18 free fermions in a polyomino of 13 squares

· A B · · ·
· C D E · ·
· F G H I J
K L M · · ·

A to M are unit squares. Spinless fermions fill the lowest 18 levels λₙ of the continuum −∇² in their union, which has hard walls. Bound each level and the total energy. Which level is sin πx sin πy?

Bounds are rounded outwards (lower ones down, upper ones up). Gaps and percentages come from the printed bounds.

With area 13, the Li–Yau bound on the sum is 2π×18²/13 ≥ 156.5. Cutting the region into rectangles, and freeing each side that isn't entirely wall, lowers every level. A rectangle's levels are π² times the sum of (half-waves/length)² along x and y:

piece | size | hard on | levels/π²
ABCDFG | 2×3 | left, top | (1/4)² + (1/6)² = 13/144; (1/4)² + (1/2)² = 5/16; (3/4)² + (1/6)² = 85/144; (1/4)² + (5/6)² = 109/144; (3/4)² + (1/2)² = 13/16; (3/4)² + (5/6)² = 181/144; (1/4)² + (7/6)² = 205/144; (5/4)² + (1/6)² = 229/144; (5/4)² + (1/2)² = 29/16; (3/4)² + (7/6)² = 277/144; too high: (5/4)² + (5/6)² = 325/144
EH | 1×2 | bottom, top | 0 + (1/2)² = 1/4; 0 + 1 = 1; 1 + (1/2)² = 5/4; too high: 1 + 1 = 2
IJ | 2×1 | right, bottom, top | (1/4)² + 1 = 17/16; (3/4)² + 1 = 25/16; too high: (5/4)² + 1 = 41/16
KLM | 3×1 | left, right, bottom | (1/3)² + (1/2)² = 13/36; (2/3)² + (1/2)² = 25/36; 1 + (1/2)² = 5/4; too high: (4/3)² + (1/2)² = 73/36

Hard partitions raise every level:

piece | size | levels/π²
ABCDFGLM | 2×4 | (1/2)² + (1/4)² = 5/16; (1/2)² + (1/2)² = 1/2; (1/2)² + (3/4)² = 13/16; 1 + (1/4)² = 17/16; (1/2)² + 1 = 5/4; 1 + (1/2)² = 5/4; 1 + (3/4)² = 25/16; (1/2)² + (5/4)² = 29/16; 1 + 1 = 2; (3/2)² + (1/4)² = 37/16; (1/2)² + (3/2)² = 5/2; (3/2)² + (1/2)² = 5/2; 1 + (5/4)² = 41/16; too high: (3/2)² + (3/4)² = 45/16
EH | 1×2 | 1 + (1/2)² = 5/4; 1 + 1 = 2; too high: 1 + (3/2)² = 13/4
IJ | 2×1 | (1/2)² + 1 = 5/4; 1 + 1 = 2; too high: (3/2)² + 1 = 13/4
K | 1×1 | 1 + 1 = 2; too high: 1 + 2² = 5

Crouzeix–Raviart levels μₙ on triangles of diameter at most h give 1/λₙ ≤ 1/μₙ + (0.1893h)² (Liu). This proves λ₂₀ ≥ 25.8, which lets the Lehmann–Goerisch method turn 19 piecewise polynomial Ritz functions into lower bounds. Level by level, there are four lower bounds and two upper ones:

n | ≥ cut | ≥ enclosing 6×4 box | ≥ Liu | ≥ Lehmann | ≤ Ritz | ≤ partitioned
1 | 0.89 | 0.89 | 2.23 | 2.2570 | 2.2571 | 3.09
2 | 2.46 | 1.71 | 4.55 | 4.5967 | 4.5968 | 4.94
3 | 3.08 | 2.74 | 5.41 | 5.4629 | 5.4630 | 8.02
4 | 3.56 | 3.08 | 7.81 | 7.8905 | 7.8906 | 10.49
5 | 5.82 | 3.56 | 9.57 | 9.7074 | 9.7076 | 12.34
6 | 6.85 | 4.93 | 9.62 | 9.7567 | 9.7568 | 12.34
7 | 7.47 | 5.00 | 11.56 | 11.6828 | 11.6830 | 12.34
8 | 8.01 | 5.82 | 12.16 | 12.3032 | 12.3033 | 12.34
9 | 9.86 | 6.64 | 12.49 | 12.6803 | 12.6804 | 15.43
10 | 10.48 | 6.85 | 13.78 | 13.9741 | 13.9742 | 17.89
11 | 12.33 | 7.47 | 15.84 | 16.1004 | 16.1006 | 19.74
12 | 12.33 | 8.01 | 16.39 | 16.6637 | 16.6639 | 19.74
13 | 12.40 | 9.32 | 17.33 | 17.5977 | 17.5982 | 19.74
14 | 14.05 | 9.93 | 18.93 | 19.2682 | 19.2689 | 19.74
15 | 15.42 | 10.14 | 19.35 | 19.7391 | 19.7393 | 22.83
16 | 15.69 | 10.48 | 21.83 | 22.3348 | 22.3363 | 24.68
17 | 17.88 | 10.96 | 22.20 | 22.7126 | 22.7151 | 24.68
18 | 18.98 | 12.33 | 23.81 | 24.3260 | 24.3405 | 25.30

Below, bracketing sums the cut and partitioned columns, and the finer Liu row and the last row sum theirs. The other rows are separate runs. Rows with a polynomial degree use Lehmann–Goerisch and Ritz, on meshes that are plain or graded towards the re-entrant corners. Liu's totals are compared with the last upper bound.

method | size | total ≥ | total ≤ | gap/upper | time
bracketing | 4 and 4 pieces | 177 | 286 | 38% | –
Liu, h = 0.50 | 292 edges | 198.1 | – | 20% | 60 ms
Liu, h = 0.13 | 4912 edges | 244.8 | – | 1.7% | 0.7 s
degree 2 | 85 functions | no bound, as Ritz value 19 is 28.91 | 275.3 | – | 8 ms
degree 3 | 205 functions | 233 | 251 | 7.2% | 30 ms
degree 3, graded | 613 functions | 240.9 | 249.9 | 3.6% | 60 ms
degree 5, graded | 2921 functions | 249.054 | 249.076 | 0.0088% | 0.3 s

The function sin πx sin πy vanishes on every grid line, so 2π² = 19.739… is an exact level. Only the enclosure of λ₁₅ contains it, so it is that level, and simple. It has 13 nodal domains, where Courant's theorem allows 15.